# Aronszajn's intermediate Hamiltonians, which keep a few squares of a positive perturbation: 5 electrons in 4 orbitals of CCl at 1.59 Å

CCl, with its nuclei 1.59 Å apart along z. We keep 5 electrons in 4 localized ROHF/cc-pVDZ orbitals of the doublet, and freeze the other 18. Filled in the mean field: 1 = σ(C–Cl), 2 = s(C). Half filled: 3 = p(C). Empty: 4 = σ*(C–Cl). The exchange integrals (pq|pq) listed below are rounded up, to keep the repulsion positive.

H = Σ h_pq E_pq + ½ Σ (pq|rs) (E_pq E_rs − δ_qr E_ps), where E_pq = a†_p↑ a_q↑ + a†_p↓ a_q↓. It is defined by these rounded integrals, in units of 10 millihartree, with h_pq = h_qp and (pq|rs) = (qp|rs) = (rs|pq). Any others are zero.
h11 = −292, h22 = −247, h33 = −222, h44 = −192, h12 = −22, h14 = −29, h24 = −5
(11|11) = 71, (11|22) = 40, (11|33) = 46, (11|44) = 58, (22|22) = 62, (22|33) = 52, (22|44) = 45, (33|33) = 53, (33|44) = 47, (44|44) = 55
(12|12) = 2, (13|13) = 3, (14|14) = 13, (23|23) = 10, (24|24) = 5, (34|34) = 3
(11|12) = 3, (11|14) = 1, (11|24) = 6, (22|14) = 11, (22|24) = −5, (33|12) = 2, (33|14) = 10, (33|24) = 1, (44|12) = 2, (44|14) = 5, (44|24) = 3
(12|14) = 2, (12|24) = 2, (13|23) = 2, (13|34) = 2, (14|24) = −1, (23|34) = 2

Proved bounds are rounded outwards, and the gaps between them come from the printed numbers. Means, estimates and other approximate numbers below are rounded one at a time, so a list of them can miss its exact total in the last digit, and one that shows as zero may just be small.

Let E be the lowest energy of 5 electrons in a doublet. The plan is to write H = B + V, where B's spectrum is known and V is positive, and then to keep just enough of V. We use the whole space to decide what to keep. But the proof needs V's action on only a few states, so it also works when there are infinitely many, provided that B has only finitely many levels, and no continuum, below E. Write n1 = E_11, T12 = E_12 + E_21 and so on.

## A trial state

H is small enough to diagonalize numerically, so we use the ground state and its energy to choose a short trial state, allowing up to nine configurations and 30 determinants in all. For an upper bound, mix these configurations, where |22↑0⟩ means a†_1↑ a†_1↓ a†_2↑ a†_2↓ a†_3↑ acting on the vacuum, and so on:
φ1 = |22↑0⟩
φ2 = |02↑2⟩
φ3 = |20↑2⟩
φ4 = |2↑↑↓⟩ − 2|2↑↓↑⟩ + |2↓↑↑⟩
φ5 = |↑↓↑2⟩ − |↓↑↑2⟩
φ6 = |↑2↑↓⟩ − |↑2↓↑⟩
The determinant |22↑0⟩ has the energy −2·292 − 2·247 − 222 + 71 + 62 + 4·40 + 2·46 + 2·52 − 2·2 − 3 − 10 = −828. By the Slater–Condon rules, the lower triangle of ⟨φi|H + 828|φj⟩ is
φ1: 0
φ2: 13, 200
φ3: 5, 2, 150
φ4: −6, 0, 6, 417
φ5: 2, −32, −26, −6, 301
φ6: −4, −2, 2, 51, −8, 186
Take ψ = 200 φ1 − 13 φ2 − 7 φ3 + 2 φ4 − 3 φ5 + 3 φ6. Then ⟨ψ|H + 828|ψ⟩ = −48891 and ⟨ψ|ψ⟩ = 40278, so E ≤ −828 − 48891/40278 ≤ −829.21.

## Choosing the solvable part

Taking V to be the whole repulsion would leave a lowest energy of about −1316, which is far too low. So put only the repulsion of the density's fluctuation into V. That is ½ Σ (pq|rs) δE_pq δE_rs, with each δE measured from its mean in φ1, and an exact Cholesky factorization shows that it is a sum of squares. What it leaves of H is
−648.5 − 68.5 n1 − 30.5 n2 − 7.5 n3 + 23 n4 − 16 T12 − 3 T24
Squaring a_p ± a_q and its adjoint bounds each ±T_pq by n_p + n_q, by 4 − n_p − n_q, and so by 2. Use the first if φ1 has fewer than two electrons in p and q, the second if it has more, and otherwise 2. Putting those squares into V too leaves
B = −718.5 − 52.5 n1 − 14.5 n2 − 7.5 n3 + 23 n4

From here on, measure energies from −828, so that the upper bound from ψ is −1.21. With the occupations written in a row, the lowest of B's 20 doublet levels are
−32 for 2210, −25 for 2120, −1.5 for 2201, 5.5 for 2111 (two states), 12.5 for 2021, 13 for 1220
Each square that we keep will have rank one, so adding it to B can lift only one level past a given energy. So a tight bound needs a square for each level of B below E. If no level lies between E and the energy of ψ, that is three squares.

## Keeping one square

Since V = H − B is positive, the Cauchy–Schwarz inequality gives V ≥ V|ψ⟩⟨ψ|V/⟨ψ|V|ψ⟩. More generally, for several states u,
V ≥ Σ V|u_j⟩ (S⁻¹)_jk ⟨u_k|V, with S_jk = ⟨u_j|V|u_k⟩,
because the difference is (1 − R)† V (1 − R), for R = Σ |u_j⟩ (S⁻¹)_jk ⟨u_k|V. Call B plus the right-hand side H′. It acts on each u just as H does, so it is best to start with a good trial state.
For the normalized ψ, V has a mean of about 30.0, and Vψ has a length of about 31.9, with 93% of its weight on 2210 and 6.4% on 0212, leaving out any smaller parts.

The lowest levels of H′ are now about −25.00, −1.50 and −1.27. In its lowest state, the part of V that has been left out has a mean of about 52.00.

## The second square

Let w be the lowest state of H′, normalized, and V′ the part of V that is left out. Adding a state χ to the u raises the energy of w by ⟨χ|V′|w⟩²/⟨χ|V′|χ⟩, but the lowest level can't rise past the present second one. For each new square, we evaluate that formula for every configuration of up to six determinants that the u don't already span. The leading candidates are those in the top three, either by that formula or by their weight in w. Here are the leading candidates out of 20 configurations, with computed values.

|22↑0⟩: weight 0.000 in w, raises its energy by 0.00, new lowest level −25.00
|220↑⟩: weight 0.000 in w, raises its energy by 0.11, new lowest level −24.96
|2↑20⟩: weight 1.000 in w, raises its energy by 52.00, new lowest level −1.60
|↑220⟩: weight 0.000 in w, raises its energy by 5.25, new lowest level −22.95
|0↑22⟩: weight 0.000 in w, raises its energy by 1.76, new lowest level −23.95

Take χ1 = |2↑20⟩. For the normalized χ1, V has a mean of about 52.0, and Vχ1 has a length of about 56.7, with 84% of its weight on 2120, 9.0% on 1220 and 5.3% on 0122, leaving out any smaller parts.

The lowest levels of H′ are now about −1.60, −1.27 and 4.67. In its lowest state, the part of V that has been left out has a mean of about 35.87.

## The third square

|220↑⟩: weight 0.984 in w, raises its energy by 35.69, new lowest level −1.27
|202↑⟩: weight 0.000 in w, raises its energy by 0.85, new lowest level −1.49
|↑220⟩: weight 0.003 in w, raises its energy by 0.34, new lowest level −1.54

Take χ2 = |220↑⟩. For the normalized χ2, V has a mean of about 36.5, and Vχ2 has a length of about 38.4, with 90% of its weight on 2201 and 6.8% on 2021, leaving out any smaller parts.

The lowest levels of H′ are now about −1.27, 4.49 and 5.50. In its lowest state, the part of V that has been left out has a mean of about 0.50.
The lowest level is now within about 12% of the upper bound, which is our rule for stopping.

## Proving the bound

Completing squares in two different orders shows that the number of levels of H′ below L is the number of levels of B below L, less the number of negative eigenvalues of the Weinstein–Aronszajn matrix
W_jk = S_jk + ⟨u_j|V (B − L)⁻¹ V|u_k⟩.
Take L = −1.27, which has three levels of B below it. With the states as written, and not normalized, the lower triangle of W is about
ψ: −136
χ1: 0, −55.5
χ2: 0, 321, −5748
Gaussian elimination in exact arithmetic, on the unrounded matrix, gives pivots of about −136, −56 and −3897, of which three are negative. So H′ has no level below L, and E ≥ −828 − 1.27 = −829.27.

## Result

So −829.27 ≤ E ≤ −829.21 is proved for this Hamiltonian. The window is 0.06 wide (about 0.60 millihartree), against the 1.21 by which the upper bound lies below the mean-field determinant. Diagonalizing in floating point gives E ≈ −829.22, which isn't part of the proof.

# The same method for 6 electrons in 5 orbitals of thioacetaldehyde

Thioacetaldehyde (C₂H₄S, SMILES CC=S, with its heavy atoms numbered from the left). Bond lengths in Å: C2–S 1.61; C2–H7 1.09. We keep 6 electrons in 5 localized RHF/cc-pVDZ orbitals, and freeze the other 26. Filled in the mean field: 1 = σ(C2–H7), 2 = s(S), 3 = π(C2–S). Empty: 4 = π*(C2–S), 5 = σ*(C2–H7). The exchange integrals (pq|pq) listed below are rounded up, to keep the repulsion positive.

H = Σ h_pq E_pq + ½ Σ (pq|rs) (E_pq E_rs − δ_qr E_ps), where E_pq = a†_p↑ a_q↑ + a†_p↓ a_q↓. It is defined by these rounded integrals, in millihartree, with h_pq = h_qp and (pq|rs) = (qp|rs) = (rs|pq). Any others are zero.
h11 = −2501, h22 = −2399, h33 = −2148, h44 = −1975, h55 = −1591, h12 = 25, h15 = −171, h25 = 3, h34 = −47
(11|11) = 711, (11|22) = 213, (11|33) = 324, (11|44) = 418, (11|55) = 642, (22|22) = 561, (22|33) = 375, (22|44) = 333, (22|55) = 216, (33|33) = 408, (33|44) = 398, (33|55) = 321, (44|44) = 462, (44|55) = 412, (55|55) = 635
(12|12) = 1, (13|13) = 12, (14|14) = 31, (15|15) = 154, (23|23) = 48, (24|24) = 42, (25|25) = 3, (34|34) = 113, (35|35) = 8, (45|45) = 22
(11|12) = −9, (11|15) = 12, (11|25) = −8, (11|34) = 119, (22|12) = 2, (22|15) = 26, (22|25) = 8, (22|34) = −104, (33|12) = −5, (33|15) = 58, (33|25) = 1, (33|34) = −6, (44|12) = −6, (44|15) = 95, (44|34) = 67, (55|12) = −7, (55|25) = −7, (55|34) = 114
(12|15) = −3, (12|25) = 1, (12|34) = −3, (13|14) = 18, (13|24) = −3, (13|35) = 8, (13|45) = 13, (14|23) = 2, (14|24) = −6, (14|35) = 12, (14|45) = 23, (15|34) = 39, (23|24) = −43, (24|35) = −2, (24|45) = −3, (25|34) = −4, (35|45) = 12

Let E be the lowest energy of 6 electrons in a singlet.

## A trial state

H is small enough to diagonalize numerically, so we use the ground state and its energy to choose a short trial state, allowing up to nine configurations and 30 determinants in all. For an upper bound, mix these configurations, where |22↑↓0⟩ means a†_1↑ a†_1↓ a†_2↑ a†_2↓ a†_3↑ a†_4↓ acting on the vacuum, and so on:
φ1 = |22200⟩
φ2 = |22020⟩
φ3 = |02202⟩
φ4 = |↑2↑↓↓⟩ − 2|↑2↓↑↓⟩ + |↑2↓↓↑⟩ + |↓2↑↑↓⟩ − 2|↓2↑↓↑⟩ + |↓2↓↑↑⟩
φ5 = |22↑↓0⟩ − |22↓↑0⟩
φ6 = |20220⟩
φ7 = |02022⟩
φ8 = |02220⟩
φ9 = |↑202↓⟩ − |↓202↑⟩
The determinant |22200⟩ has the energy −2·2501 − 2·2399 − 2·2148 + 711 + 561 + 408 + 4·213 + 4·324 + 4·375 − 2·1 − 2·12 − 2·48 = −8890. By the Slater–Condon rules, the lower triangle of ⟨φi|H + 8890|φj⟩ is
φ1: 0
φ2: 113, 582
φ3: 154, 0, 1748
φ4: 234, 156, 156, 14934
φ5: 4, 150, 0, 222, 734
φ6: 42, 48, 0, 0, 86, 1471
φ7: 0, 154, 113, 234, 0, 0, 2328
φ8: 31, 12, 22, −78, −36, 1, 8, 1295
φ9: 0, 118, 0, 456, 132, 0, 94, 16, 3156
Take ψ = 200 φ1 − 38 φ2 − 17 φ3 − 3 φ4 + 7 φ5 − 5 φ6 + 4 φ7 − 4 φ8 + φ9. Then ⟨ψ|H + 8890|ψ⟩ = −1650037 and ⟨ψ|ψ⟩ = 41998, so E ≤ −8890 − 1650037/41998 ≤ −8929.2.

## Choosing the solvable part

Taking V to be the whole repulsion would leave a lowest energy of about −14182, which is far too low. So put only the repulsion of the density's fluctuation into V. That is ½ Σ (pq|rs) δE_pq δE_rs, with each δE measured from its mean in φ1, and an exact Cholesky factorization shows that it is a sum of squares. What it leaves of H is
−7008 − 459.5 n1 − 428.5 n2 − 228.5 n3 − 12 n4 + 356 n5 + 7.5 T12 − T15 + 7.5 T25 − 53 T34
Squaring a_p ± a_q and its adjoint bounds each ±T_pq by n_p + n_q, by 4 − n_p − n_q, and so by 2. Use the first if φ1 has fewer than two electrons in p and q, the second if it has more, and otherwise 2. Putting those squares into V too leaves
B = −7161 − 452 n1 − 421 n2 − 228.5 n3 − 12 n4 + 356 n5

From here on, measure energies from −8890, so that the upper bound from ψ is −39.2. With the occupations written in a row, the lowest of B's 50 singlet levels are
−474 for 22200, −257.5 for 22110, −65 for 21210, −41 for 22020, −34 for 12210, 110.5 for 22101, 151.5 for 21120
Each square that we keep will have rank one, so adding it to B can lift only one level past a given energy. So a tight bound needs a square for each level of B below E. If no level lies between E and the energy of ψ, that is four squares.

## Keeping one square

For the normalized ψ, V has a mean of about 404, and Vψ has a length of about 438, with 94% of its weight on 22200 and 5.2% on 02202, leaving out any smaller parts.

The lowest levels of H′ are now about −257.8, −65.0 and −41.1. In its lowest state, the part of V that has been left out has a mean of about 623.7.

## The second square

Here are the leading candidates out of 50 configurations, with computed values.

|22200⟩: weight 0.002 in w, raises its energy by 3.1, new lowest level −256.9
|22↑↓0⟩ − |22↓↑0⟩: weight 0.998 in w, raises its energy by 623.6, new lowest level −65.0
|22020⟩: weight 0.000 in w, raises its energy by 16.2, new lowest level −253.8
|02202⟩: weight 0.000 in w, raises its energy by 0.0, new lowest level −257.7
|02↑↓2⟩ − |02↓↑2⟩: weight 0.000 in w, raises its energy by 31.5, new lowest level −236.8

Take χ1 = |22↑↓0⟩ − |22↓↑0⟩. For the normalized χ1, V has a mean of about 625, and Vχ1 has a length of about 664, with 89% of its weight on 22110, 5.4% on 02112 and 2.6% on 22020, leaving out any smaller parts.

The lowest levels of H′ are now about −65.0, −50.7 and −40.0. In its lowest state, the part of V that has been left out has a mean of about 664.0.

## The third square

|22200⟩: weight 0.000 in w, raises its energy by 0.0, new lowest level −65.0
|22↑0↓⟩ − |22↓0↑⟩: weight 0.000 in w, raises its energy by 0.0, new lowest level −65.0
|2↑2↓0⟩ − |2↓2↑0⟩: weight 1.000 in w, raises its energy by 664.0, new lowest level −50.7
|2↑↓20⟩ − |2↓↑20⟩: weight 0.000 in w, raises its energy by 57.4, new lowest level −53.6
|0↑2↓2⟩ − |0↓2↑2⟩: weight 0.000 in w, raises its energy by 30.1, new lowest level −50.7

Take χ2 = |2↑2↓0⟩ − |2↓2↑0⟩. For the normalized χ2, V has a mean of about 664, and Vχ2 has a length of about 722, with 85% of its weight on 21210, 8.9% on 21120 and 4.5% on 01212, leaving out any smaller parts.

The lowest levels of H′ are now about −50.7, −40.0 and −34.0. In its lowest state, the part of V that has been left out has a mean of about 589.6.

## The fourth square

|22200⟩: weight 0.035 in w, raises its energy by 447.3, new lowest level −40.0
|22020⟩: weight 0.902 in w, raises its energy by 589.1, new lowest level −40.0
|02202⟩: weight 0.000 in w, raises its energy by 0.0, new lowest level −50.7
|02022⟩: weight 0.000 in w, raises its energy by 31.2, new lowest level −40.0

Take χ3 = |22020⟩. For the normalized χ3, V has a mean of about 623, and Vχ3 has a length of about 671, with 86% of its weight on 22020, 5.3% on 02022, 2.8% on 22200 and 2.5% on 22110, leaving out any smaller parts.

The lowest levels of H′ are now about −40.0, −34.0 and 110.5. In its lowest state, the part of V that has been left out has a mean of about 0.9.
The lowest level is now within about 12% of the upper bound, which is our rule for stopping.

## Proving the bound

Take L = −40, which has four levels of B below it. With the states as written, and not normalized, the lower triangle of W is about
ψ: −964
χ1: 1489, −24739
χ2: 0, 0, −33336
χ3: 4710, −93706, 0, −387549
Gaussian elimination in exact arithmetic, on the unrounded matrix, gives pivots of about −964, −22441, −33336 and −31630, of which four are negative. So H′ has no level below L, and E ≥ −8890 − 40 = −8930.

## Result

So −8930.0 ≤ E ≤ −8929.2 is proved for this Hamiltonian. The window is 0.8 millihartree wide, against the 39.2 by which the upper bound lies below the mean-field determinant. Diagonalizing in floating point gives E ≈ −8929.6, which isn't part of the proof.